Bazley against Temple for masses 1, 1 and 50 and charges −3/4, −1 and 6

In the 3D continuum (ħ = 1), three particles with masses 1, 1 and 50 and charges −3/4, −1 and 6 have
H = p₁²/2 + p₂²/2 + p₃²/100 + 3/(4r₁₂) − 9/(2r₁₃) − 6/r₂₃.
E is the bottom of the spectrum at zero total momentum, with no exchange symmetry imposed.

Final and intermediate bounds are rounded outwards (lower ones down, upper ones up), with the masses around a fixed centre rounded up. Gaps come from the printed bounds.

1. Bazley's projection. Since p₃² = (p₁ + p₂)² = −p₁²/2 + p₂²/3 + (2/3)((3/2)p₁ + p₂)², the kinetic energy is at least that of masses 1.02 and 0.994 around a fixed centre. Without 3/(4r₁₂) the ground state is exp(−4.59r₁₃ − 5.964r₂₃), at −10.3275 − 17.892 = −28.2195, and the next level is 7.745625 higher. That alone gives E ≥ −28.220. The bare ground state has ⟨r₁₂⟩ = 3/9.18 + 3/11.928 − (3·4.59² + 7·4.59·5.964 + 3·5.964²)/(2·10.554³) ≤ 0.4246, so by Cauchy–Schwarz 3/(4r₁₂) is at least (3/4)/0.4246 times its projector. That lifts this one state and leaves the next level where it is.
E ≥ −28.2195 + min((3/4)/0.4246, 7.745625) ≥ −26.454. It also shows that H's second level is at least −20.474.

2. Unscreened exponents. For ψ = exp(−4.41r₁₃ − 5.88r₂₃),
Hψ/ψ = −27.551475 − 0.0018/r₁₃ − 0.0024/r₂₃ + 3/(4r₁₂) − 0.518616·cos θ, with θ the angle at 3.
1/r₁₃ has mean and standard deviation 4.41, and 1/r₂₃ has 5.88; cos θ has mean 0 and variance 1/3. These are independent. Particle 2's cloud has the potential 1/r − (5.88 + 1/r)e^(−11.76r), and ⟨1/r₁₂²⟩ = ∫k dk/((1 + k²/77.7924)(1 + k²/138.2976))².
⟨1/r₁₂⟩ = 4.41·5.88·(4.41² + 3·4.41·5.88 + 5.88²)/10.29³ ≈ 3.137143
⟨1/r₁₂²⟩ = 2·25.9308²·54.0225/15.1263² − 8·25.9308⁴·ln(5.88/4.41)/15.1263³ ≈ 16.86508, so Var(1/r₁₂) ≈ 7.0234
⟨1/(r₁₂r₁₃)⟩ = 4.41²·5.88·16.17/10.29² = 17.4636, so their covariance is about 3.6288
⟨1/(r₁₂r₂₃)⟩ = 5.88²·4.41·14.7/10.29² = 21.168, so their covariance is about 2.7216
⟨cos θ/r₁₂⟩ = 25.9308²/10.29³ ≈ 0.61714
H's mean is −27.551475 − 0.0018·4.41 − 0.0024·5.88 + (3/4)·3.137143, between −25.221 and −25.220, so E ≤ −25.220. Its variance, about (0.0018·4.41)² + (0.0024·5.88)² + 0.518616²/3 + (9/16)·7.0234 − 0.0027·3.6288 − 0.0036·2.7216 − 0.777924·0.61714, is at most 3.541.
Temple's inequality, mean − variance/(second level − mean), gives E ≥ −25.221 − 3.541/(25.220 − 20.474) ≥ −25.968.

3. Screened exponents. For ψ = exp(−4.1r₁₃ − 5.7r₂₃),
Hψ/ψ = −25.143 − 0.318/r₁₃ − 0.186/r₂₃ + 3/(4r₁₂) − 0.4674·cos θ.
1/r₁₃ has mean and standard deviation 4.1, and 1/r₂₃ has 5.7.
⟨1/r₁₂⟩ = 4.1·5.7·(4.1² + 3·4.1·5.7 + 5.7²)/9.8³ ≈ 2.964976
⟨1/r₁₂²⟩ = 2·23.37²·49.3/15.68² − 8·23.37⁴·ln(5.7/4.1)/15.68³ ≈ 15.08355, so Var(1/r₁₂) ≈ 6.2925
⟨1/(r₁₂r₁₃)⟩ = 4.1²·5.7·15.5/9.8² ≈ 15.46401, so their covariance is about 3.3076
⟨1/(r₁₂r₂₃)⟩ = 5.7²·4.1·13.9/9.8² ≈ 19.27952, so their covariance is about 2.3792
⟨cos θ/r₁₂⟩ = 23.37²/9.8³ ≈ 0.58028
H's mean is −25.143 − 0.318·4.1 − 0.186·5.7 + (3/4)·2.964976, between −25.284 and −25.283, so E ≤ −25.283. Its variance, about (0.318·4.1)² + (0.186·5.7)² + 0.4674²/3 + (9/16)·6.2925 − 0.477·3.3076 − 0.279·2.3792 − 0.7011·0.58028, is at most 3.788.
Temple's inequality gives E ≥ −25.284 − 3.788/(25.283 − 20.474) ≥ −26.072.

4. Retuned exponents, aimed at Temple's bound. For ψ = exp(−4.27r₁₃ − 5.83r₂₃),
Hψ/ψ = −26.633118 − 0.1446/r₁₃ − 0.0534/r₂₃ + 3/(4r₁₂) − 0.497882·cos θ.
1/r₁₃ has mean and standard deviation 4.27, and 1/r₂₃ has 5.83.
⟨1/r₁₂⟩ = 4.27·5.83·(4.27² + 3·4.27·5.83 + 5.83²)/10.1³ ≈ 3.06625
⟨1/r₁₂²⟩ = 2·24.8941²·52.2218/15.756² − 8·24.8941⁴·ln(5.83/4.27)/15.756³ ≈ 16.1226, so Var(1/r₁₂) ≈ 6.7207
⟨1/(r₁₂r₁₃)⟩ = 4.27²·5.83·15.93/10.1² ≈ 16.5996, so their covariance is about 3.5067
⟨1/(r₁₂r₂₃)⟩ = 5.83²·4.27·14.37/10.1² ≈ 20.4446, so their covariance is about 2.5684
⟨cos θ/r₁₂⟩ = 24.8941²/10.1³ ≈ 0.60149
H's mean is −26.633118 − 0.1446·4.27 − 0.0534·5.83 + (3/4)·3.06625, between −25.263 and −25.262, so E ≤ −25.262. Its variance, about (0.1446·4.27)² + (0.0534·5.83)² + 0.497882²/3 + (9/16)·6.7207 − 0.2169·3.5067 − 0.0801·2.5684 − 0.746823·0.60149, is at most 2.926.
Temple's inequality gives E ≥ −25.263 − 2.926/(25.262 − 20.474) ≥ −25.875.

Result: −25.875 ≤ E ≤ −25.283. Relative to the trial state's total binding, 25.283, the gaps are 11.6% (no repulsion), 4.6% (Bazley), 2.7% (Temple, unscreened exponents), 3.1% (Temple, screened exponents) and 2.3% (Temple, retuned exponents). A large basis gives −25.308 (uncertified), 0.567 above the lower bound and 0.025 below the upper. By Eckart's inequality, the ground state's weight in exp(−4.1r₁₃ − 5.7r₂₃) is at least (25.283 − 20.474)/(25.875 − 20.474) ≥ 0.89.

Second case. Three particles with masses 1, 1 and 50 and charges −3/2, −1 and 6 have
H = p₁²/2 + p₂²/2 + p₃²/100 + 3/(2r₁₂) − 9/r₁₃ − 6/r₂₃.

1. Bazley's projection. Since p₃² = (p₁ + p₂)² = p₁²/2 − p₂² + 2((1/2)p₁ + p₂)², the kinetic energy is at least that of masses 0.991 and 1.03 around a fixed centre. Without 3/(2r₁₂) the ground state is exp(−8.919r₁₃ − 6.18r₂₃), at −40.1355 − 18.54 = −58.6755, and the next level is 13.905 higher. That alone gives E ≥ −58.676. The bare ground state has ⟨r₁₂⟩ = 3/17.838 + 3/12.36 − (3·8.919² + 7·8.919·6.18 + 3·6.18²)/(2·15.099³) ≤ 0.3036, so by Cauchy–Schwarz 3/(2r₁₂) is at least (3/2)/0.3036 times its projector.
E ≥ −58.6755 + min((3/2)/0.3036, 13.905) ≥ −53.735. It also shows that H's second level is at least −44.771.

2. Unscreened exponents. For ψ = exp(−8.82r₁₃ − 5.88r₂₃),
Hψ/ψ = −57.307068 − 0.0036/r₁₃ − 0.0024/r₂₃ + 3/(2r₁₂) − 1.037232·cos θ, with θ the angle at 3.
1/r₁₃ has mean and standard deviation 8.82, and 1/r₂₃ has 5.88; cos θ has mean 0 and variance 1/3. These are independent. Particle 2's cloud has the potential 1/r − (5.88 + 1/r)e^(−11.76r), and ⟨1/r₁₂²⟩ = ∫k dk/((1 + k²/311.1696)(1 + k²/138.2976))².
⟨1/r₁₂⟩ = 8.82·5.88·(8.82² + 3·8.82·5.88 + 5.88²)/14.7³ = 4.37472
⟨1/r₁₂²⟩ = 2·51.8616²·112.3668/43.218² − 8·51.8616⁴·ln(8.82/5.88)/43.218³ ≈ 32.92435, so Var(1/r₁₂) ≈ 13.786
⟨1/(r₁₂r₁₃)⟩ = 8.82²·5.88·20.58/14.7² ≈ 43.56374, so their covariance is about 4.9787
⟨1/(r₁₂r₂₃)⟩ = 5.88²·8.82·23.52/14.7² ≈ 33.19142, so their covariance is about 7.4681
⟨cos θ/r₁₂⟩ = 51.8616²/14.7³ = 0.84672
H's mean is −57.307068 − 0.0036·8.82 − 0.0024·5.88 + (3/2)·4.37472, between −50.791 and −50.790, so E ≤ −50.790. Its variance, about (0.0036·8.82)² + (0.0024·5.88)² + 1.037232²/3 + (9/4)·13.786 − 0.0108·4.9787 − 0.0072·7.4681 − 3.111696·0.84672, is at most 28.64.
Temple's inequality, mean − variance/(second level − mean), gives E ≥ −50.791 − 28.64/(50.790 − 44.771) ≥ −55.550.

3. Screened exponents. For ψ = exp(−8.6r₁₃ − 5r₂₃),
Hψ/ψ = −50.4696 − 0.228/r₁₃ − 0.9/r₂₃ + 3/(2r₁₂) − 0.86·cos θ.
1/r₁₃ has mean and standard deviation 8.6, and 1/r₂₃ has 5.
⟨1/r₁₂⟩ = 8.6·5·(8.6² + 3·8.6·5 + 5²)/13.6³ ≈ 3.896820
⟨1/r₁₂²⟩ = 2·43²·98.96/48.96² − 8·43⁴·ln(8.6/5)/48.96³ ≈ 26.28061, so Var(1/r₁₂) ≈ 11.095
⟨1/(r₁₂r₁₃)⟩ = 8.6²·5·18.6/13.6² ≈ 37.18793, so their covariance is about 3.6753
⟨1/(r₁₂r₂₃)⟩ = 5²·8.6·22.2/13.6² ≈ 25.80558, so their covariance is about 6.3215
⟨cos θ/r₁₂⟩ = 43²/13.6³ ≈ 0.73506
H's mean is −50.4696 − 0.228·8.6 − 0.9·5 + (3/2)·3.896820, between −51.086 and −51.085, so E ≤ −51.085. Its variance, about (0.228·8.6)² + (0.9·5)² + 0.86²/3 + (9/4)·11.095 − 0.684·3.6753 − 2.7·6.3215 − 2.58·0.73506, is at most 27.83.
Temple's inequality gives E ≥ −51.086 − 27.83/(51.085 − 44.771) ≥ −55.494.

4. Retuned exponents, aimed at Temple's bound. For ψ = exp(−8.73r₁₃ − 5.5r₂₃),
Hψ/ψ = −54.296079 − 0.0954/r₁₃ − 0.39/r₂₃ + 3/(2r₁₂) − 0.9603·cos θ.
1/r₁₃ has mean and standard deviation 8.73, and 1/r₂₃ has 5.5.
⟨1/r₁₂⟩ = 8.73·5.5·(8.73² + 3·8.73·5.5 + 5.5²)/14.23³ ≈ 4.17430
⟨1/r₁₂²⟩ = 2·48.015²·106.4629/45.9629² − 8·48.015⁴·ln(8.73/5.5)/45.9629³ ≈ 30.0456, so Var(1/r₁₂) ≈ 12.621
⟨1/(r₁₂r₁₃)⟩ = 8.73²·5.5·19.73/14.23² ≈ 40.8421, so their covariance is about 4.4005
⟨1/(r₁₂r₂₃)⟩ = 5.5²·8.73·22.96/14.23² ≈ 29.9434, so their covariance is about 6.9848
⟨cos θ/r₁₂⟩ = 48.015²/14.23³ ≈ 0.80009
H's mean is −54.296079 − 0.0954·8.73 − 0.39·5.5 + (3/2)·4.17430, between −51.013 and −51.012, so E ≤ −51.012. Its variance, about (0.0954·8.73)² + (0.39·5.5)² + 0.9603²/3 + (9/4)·12.621 − 0.2862·4.4005 − 1.17·6.9848 − 2.8809·0.80009, is at most 22.27.
Temple's inequality gives E ≥ −51.013 − 22.27/(51.012 − 44.771) ≥ −54.582.

Result: −53.735 ≤ E ≤ −51.085. Relative to the trial state's total binding, 51.085, the gaps are 14.9% (no repulsion), 5.2% (Bazley), 8.7% (Temple, unscreened exponents), 8.6% (Temple, screened exponents) and 6.8% (Temple, retuned exponents). A large basis gives −51.182 (uncertified). By Eckart's inequality, the ground state's weight in exp(−8.6r₁₃ − 5r₂₃) is at least (51.085 − 44.771)/(53.735 − 44.771) ≥ 0.70.